Vibrational levels v = 0 to 3 of ⁴¹K¹⁸O⁻

The ³Π state of ⁴¹K¹⁸O⁻, not rotating and with electron spin ignored, is modelled in cm⁻¹ on the whole line by

H = −2.278 d²/dx² + V, V = 9180y² + 600y⁴ − 200y⁵, y = 1 − e⁻ˣ < 1.

Here x = 1.3(r − 2.501) for a bond length r in Å, and the reduced mass 12.505 u gives the kinetic coefficient K = 2.278. V was fitted to CCSD(T)/def2-TZVPPD energies from 2.15 to 3.13 Å (rms error 4 cm⁻¹ about its unrounded minimum) and made to keep a single well outside that range; the rounded numbers define H.

Enclose the eigenvalues E₀ < … < E₃. Could a single Morse curve have these 4 levels? All claims are about this model, not about experiment.

Bounds, including derived ones and any figure marked "at least", are rounded outwards (lower ones down, upper ones up). Unless stated otherwise, widths and differences come from the printed numbers.

A lower bound on E₃ from a trial function needs one on E₄ first. The Morse curve M = 9300y² − 7 lies under V, since V − M ≈ 7 − 120y² + 600y⁴ − 200y⁵ is never negative for y ≤ 1 (Sturm's theorem). Its levels, 291.1041(v + ½) − 2.278(v + ½)² − 7, are lower bounds by the min–max principle: E₀ ≥ 137.9, E₁ ≥ 424.5, E₂ ≥ 706.5, E₃ ≥ 983.9 and E₄ ≥ 1256.8.

As trial functions take φ_v = exp(−(63.195 − v)x − 63.7e⁻ˣ) L_v^(126.39 − 2v)(127.4e⁻ˣ), with L a Laguerre polynomial. They are the eigenfunctions of a Morse curve close to 9243.4(y − 7.85×10⁻⁵)², and their mean energies ε and variances σ² are rational. Kato's inequalities, ε − σ²/(β − ε) ≤ E_v ≤ ε + σ²/(ε − α) for E_(v−1) ≤ α < ε < β ≤ E_(v+1), pass each level's best bound so far to its neighbour. Going down, the first step is 987.014861 − 1.9081/(1256.8 − 987.014861) for E₃. Going up from E₀ ≤ 144.15212, the first step is 429.251845 + 0.29916/285.099725 for E₁.

v | ε | σ² | lower | upper
0 | 144.152112 | 0.1939 | 144.15143 | 144.15212
1 | 429.251845 | 0.29916 | 429.25078 | 429.25290
2 | 710.211926 | 0.74270 | 710.20924 | 710.21457
3 | 987.014861 | 1.9081 | 987.00778 | 987.02176

Lehmann's method uses all functions at once: if (H − λ)(H − 1256.8) is negative on a j-dimensional space, at least j levels lie between λ and 1256.8, and as at most 4 lie below that, E_(4−j) > λ. Take exp(−(60.195 + k)x − 63.7e⁻ˣ) for k = 0, …, N − 1, which span φ₀ to φ₃ at N = 4. With Ritz values from above, the widths, in parts per million of the fundamental (285.1 cm⁻¹), are as follows. The first row is the table above, and the others are taken before rounding. Only the first row's time includes optimizing the exponents.

functions | E₀ | E₁ | E₂ | E₃ | time
one each | 2.4 | 7.4 | 19 | 49 | 400 ms
N = 4 | 0.11 | 0.88 | 3.8 | 23 | 6 ms
N = 8 | <0.001 | <0.001 | <0.001 | 0.33 | 8 ms
N = 12 | <0.001 | <0.001 | <0.001 | <0.001 | 10 ms

Combining the same 4 functions divides the width by 22 for E₀, and by 2.1 for E₃. To these digits no ε falls below its level, though only that of φ₀ is an upper bound in general. The best of these enclosures for ⁴¹K¹⁸O⁻, rounded outwards, are:

v | E_v | E_v − 2E_(v−1) + E_(v−2)
0 | [144.15180, 144.15181] | –
1 | [429.25151, 429.25152] | –
2 | [710.21171, 710.21172] | [−4.13953, −4.13949]
3 | [987.01328, 987.01329] | [−4.15865, −4.15861]

A Morse spectrum has equal second differences, so these levels are not one. Extrapolating it from the lowest three gives 3E₂ − 3E₁ + E₀ for v = 3. That lies in [987.03237, 987.03244], and is too high by at least 0.019 cm⁻¹.

Gaps and ratios use the printed bounds unless stated. Intermediate decimals and uncertified values are each rounded from full precision.